Temple and Lehmann bounds for a Molière-type screened nucleus in the s wave

In the continuum in three dimensions, H = −½∇² + V(r) in atomic units, with V(r) = −6(0.35e^(−r) + 0.55e^(−4r) + 0.1e^(−20r))/r. Bound the lowest level E with ℓ = 0, using N-term polynomials in r times r e^(−5r) or in r² times r e^(−6r²) as reduced radial functions. Errors are relative to the binding energy.

Bounds are rounded outwards (lower ones down, upper ones up). Errors and the gap come from the printed numbers.

Temple's bound, E ≥ ⟨H⟩ − σ²/(ρ − ⟨H⟩) with σ² = ⟨H²⟩ − ⟨H⟩², follows from (H − E)(H − ρ) ≥ 0. It needs a ρ above ⟨H⟩ and no higher than the rest of this sector's spectrum. Bargmann's limit on the number of levels, ∫ r max(−V, 0) dr/0.5 ≈ 5.910, doesn't exclude a second one, but a validated node count does, so ρ = 0. For reference, node counting gives −5.0086914 < E < −5.0086913. The tables give the N-term Ritz upper bound, that state's variance and Temple bound, and Lehmann's lower bound. Brackets give errors from the middle of the node count's interval.

For u = r e^(−5r), Hu/u = 5/r − 12.5 − 2.1e^(−r)/r − 3.3e^(−4r)/r − 0.6e^(−20r)/r. ⟨1/r⟩ = 5, ⟨e^(−r)/r⟩ = 500/121 ≈ 4.1322314, ⟨e^(−4r)/r⟩ = 125/49 ≈ 2.5510204 and ⟨e^(−20r)/r⟩ = 5/9 ≈ 0.55555556, so ⟨H⟩ ≈ −4.92939. The square is 25/r² − 125/r + 156.25 − 21e^(−r)/r² + 52.5e^(−r)/r + 4.41e^(−2r)/r² − 33e^(−4r)/r² + 82.5e^(−4r)/r + 13.86e^(−5r)/r² + 10.89e^(−8r)/r² − 6e^(−20r)/r² + 15e^(−20r)/r + 2.52e^(−21r)/r² + 3.96e^(−24r)/r² + 0.36e^(−40r)/r², so ⟨H²⟩ ≈ 1250.000 − 625.000 + 156.250 − 954.545 + 216.942 + 183.750 − 1178.571 + 210.459 + 462.000 + 302.500 − 100.000 + 8.333 + 40.645 + 58.235 + 3.600 ≈ 34.598 and σ² ≈ 10.299. Temple subtracts 10.299/4.9294 ≈ 2.089.
With u normalized and ru added, the matrices of 1, H and H² are S ≈ [[1, 0.3], [0.3, 0.12]], H ≈ [[−4.92939, −1.55261], [−1.55261, −0.190226]] and G ≈ [[34.5982, 19.8251], [19.8251, 23.5265]]. From the unrounded entries, Ritz's equation is λ² − 4.99374λ − 49.0964 ≈ 0. Lehmann's bound, the best Temple bound in the span, is the root below ρ of det(G − ρH − λ(H − ρS)), here λ² − 41.4095λ − 285.794 ≈ 0.
N | Ritz | its σ² | its Temple bound | Lehmann
1 | −4.929 (1.6%) | 10.3 | −7.02 (40%) | −7.02 (40%)
2 | −4.941 (1.4%) | 13.68 | −7.71 (54%) | −6.03 (20%)
3 | −5.0063 (0.048%) | 1.91 | −5.39 (7.6%) | −5.13 (2.4%)
4 | −5.0072 (0.030%) | 1.12 | −5.24 (4.6%) | −5.054 (0.90%)
6 | −5.00856 (0.0026%) | 0.189 | −5.047 (0.76%) | −5.0151 (0.13%)
8 | −5.008672 (0.00039%) | 0.0426 | −5.0172 (0.17%) | −5.0099 (0.024%)
At N = 8 (0.2 s), the Ritz state's innermost 1% of probability carries 92% of σ², and its outermost 1% carries under 1%.

For u = r e^(−6r²), Hu/u = 18 − 72r² − 2.1e^(−r)/r − 3.3e^(−4r)/r − 0.6e^(−20r)/r. ⟨r²⟩ = 1/8 = 0.125, ⟨e^(−r)/r⟩ ≈ 3.052917, ⟨e^(−4r)/r⟩ ≈ 1.596479 and ⟨e^(−20r)/r⟩ ≈ 0.2014367, so ⟨H⟩ ≈ −2.80037. The square is 324 − 2592r² + 5184r⁴ − 75.6e^(−r)/r + 302.4r e^(−r) + 4.41e^(−2r)/r² − 118.8e^(−4r)/r + 475.2r e^(−4r) + 13.86e^(−5r)/r² + 10.89e^(−8r)/r² − 21.6e^(−20r)/r + 86.4r e^(−20r) + 2.52e^(−21r)/r² + 3.96e^(−24r)/r² + 0.36e^(−40r)/r², so ⟨H²⟩ ≈ 324.00 − 324.00 + 135.00 − 230.80 + 67.75 + 78.58 − 189.66 + 38.51 + 172.16 + 101.60 − 4.35 + 0.19 + 10.72 + 14.90 + 0.83 ≈ 195.43 and σ² ≈ 187.59. Temple subtracts 187.59/2.8004 ≈ 66.99.
Adding r²u gives S ≈ [[1, 0.125], [0.125, 0.0260417]], H ≈ [[−2.80037, −0.364247], [−0.364247, 0.0700202]] and G ≈ [[195.435, 7.24694], [7.24694, 3.12819]]. From the unrounded entries, Ritz's equation is λ² − 8.46295λ − 31.5608 ≈ 0. Lehmann's is λ² + 31.0369λ − 1699.84 ≈ 0.
N | Ritz | its σ² | its Temple bound | Lehmann
1 | −2.80 (44%) | 187.6 | −69.8 (1290%) | −69.8 (1290%)
2 | −2.80 (44%) | 184 | −68.6 (1270%) | −59.6 (1090%)
3 | −3.92 (22%) | 187.6 | −51.8 (934%) | −36.7 (633%)
4 | −3.96 (21%) | 199 | −54.3 (984%) | −34.6 (591%)
6 | −4.327 (14%) | 211 | −53.1 (960%) | −27.8 (455%)
8 | −4.50 (10%) | 216.9 | −52.7 (952%) | −24.3 (385%)
At N = 8 (2.8 s), the Ritz state's innermost 1% of probability carries 83% of σ², and its outermost 1% carries under 1%.

With ρ = 0, the tables give at best −5.0099 ≤ E ≤ −5.008672, a gap of 0.025%.